Confining the equilibrium size of ¹A₁g in two electrons on eight charges 1/2 (cube)

Two electrons move in the continuum around fixed point charges: X(1), X(2), X(3) and X(4) go round the base of a cube of edge R, and X(5), X(6), X(7) and X(8) lie above them in that order. In atomic units Ĥ = h₁ + h₂ + 1/r₁₂ + C/R, with h = −∇²/2 − (1/2)/r_X(1) − (1/2)/r_X(2) − (1/2)/r_X(3) − (1/2)/r_X(4) − (1/2)/r_X(5) − (1/2)/r_X(6) − (1/2)/r_X(7) − (1/2)/r_X(8). Here C/R is the centres' exact repulsion, so C is 12·(1/4)/1 + 12·(1/4)/1.414 + 4·(1/4)/1.732 ≈ 5.699. The point group is Oh, with X(1) at (0.50, −0.50, 0.50)R and the others placed by symmetry. E(R) is the lowest level in ¹A₁g (totally symmetric). Where is its minimum, with the shape held fixed?

Bounds are rounded outwards (lower ones down, upper ones up), C is rounded down in the bound for small R, and each chord's constant term comes from its rounded slope. Gaps and percentages come from the printed numbers, and the gaps are rounded up.

At each size, h is replaced by certified lower bounds on its levels, and 1/r₁₂ by the smaller (Q r₁₂ Q)⁻¹ on a set Q of orbital pairs. That is Bazley's lower bound on E, and it also gives a ρ below the next level. A normalized ψ of K correlated Gaussians gives the upper bound λ, with residual r = (Ĥ − λ)ψ. For a shift c that makes Ĥ + c positive, (Ĥ − E)(Ĥ − ρ)/(Ĥ + c) ≥ 0. This weighted form of Temple's inequality puts E within the gap μ(ρ + c)/(ρ − λ) of λ, for a certified μ ≥ ⟨r|(Ĥ + c)⁻¹|r⟩, rounded up far enough to cover the rounding of λ. An uncertified scan with a small basis locates the well and guides the choice of sizes. At R = 3.7, where ρ = −0.060 and c = 1.13:

K | λ | weighted gap
8 | −0.29451 | 0.000724·1.07/0.23451 ≤ 0.00331
16 | −0.294757 | 0.000115·1.07/0.234757 ≤ 0.000525
32 | −0.2947955 | 1.35×10⁻⁵·1.07/0.2347955 ≤ 0.0000616

The well's lowest upper bound is U = −0.2947955, at R = 3.7. Other sizes, each with its own c, can do with fewer Gaussians where they lie well above that:

R | Bazley | ρ | K | λ | weighted gap | best lower bound L | seconds
2 | −0.1877 | 0.492 | 8 | −0.17364 | 0.000636·2.343/0.66564 ≤ 0.00224 | −0.17588 | 25
3.3 | −0.2960 | 0.048 | 32 | −0.2919216 | 1.23×10⁻⁵·1.192/0.3399216 ≤ 0.0000432 | −0.2919648 | 77
3.63 | −0.2981 | 0.003 | 32 | −0.2946950 | 1.34×10⁻⁵·1.144/0.2976950 ≤ 0.0000515 | −0.2947465 | 80
3.7 | −0.2986 | −0.060 | 32 | −0.2947955 | 1.35×10⁻⁵·1.07/0.2347955 ≤ 0.0000616 | −0.2948571 | 82
3.81 | −0.2981 | −0.069 | 32 | −0.2946884 | 1.44×10⁻⁵·1.066/0.2256884 ≤ 0.0000681 | −0.2947565 | 80
4.2 | −0.2950 | −0.115 | 32 | −0.2923333 | 1.44×10⁻⁵·0.889/0.1773333 ≤ 0.0000722 | −0.2924055 | 81
6.8 | −0.2563 | −0.199 | 8 | −0.2552 | 0.000992·1.253/0.0562 ≤ 0.0222 | −0.2563 | 16
14 | −0.2432 | −0.244 | 32 | −0.214 | no bound | −0.2432 | 52

Scaling lengths by R turns R²Ĥ into a kinetic energy plus R times a fixed potential, so R²E is concave and lies above its chords. Between sizes a and b, R²(E − U) is therefore at least its own chord less |U|(R − a)(b − R). Give each size with L > U the reach w = R√((L − U)/|U|), rounded down. By Cauchy–Schwarz, E stays above U between two sizes whose reaches add up to more than the step between them:

R | L − U | w | w + next w, against the step
2 | 0.1189155 | 1.27 | 1.593 > 1.3
3.3 | 0.0028307 | 0.323 | 0.3697 > 0.33
3.63 | 0.0000490 | 0.0467 | —
3.7 | −0.0000616 | no reach | —
3.81 | 0.0000390 | 0.0438 | 0.4218 > 0.39
4.2 | 0.0023900 | 0.378 | 2.828 > 2.6
6.8 | 0.0384955 | 2.45 | 8.3 > 7.2
14 | 0.0515955 | 5.85 | —

For small R, uniting the centres and dropping the electrons' repulsion (1s², charge 4) gives E ≥ −16 + 5.6986/R, which is at least 2.99 up to R = 0.3. Its reach there is 1, and 2.27 > 1.7 joins it to R = 2. Over R ≤ 14, then, E is lowest between R = 3.63 and 3.81 (±2.4%), which proves a local minimum. The chords there, rounded down to R²E ≥ 4.0372580 − 2.1821221R and 4.1074807 − 2.2011012R, keep E above −0.294858 and −0.294880, so that minimum is in [−0.294880, −0.2947955]. Reaching R = 14 from there costs at least 0.0515955. The minimum is between 0.0447955 and 0.044880 below separated centres with one 1s electron on a charge 1/2 and one 1s electron on another charge 1/2 (−1/8 − 1/8 = −0.25), a depth known to ±0.094%. Other ways of breaking up, or of changing shape, may lie lower. Bazley's bounds alone first exceed U at R = 2 and 6.8, going outwards.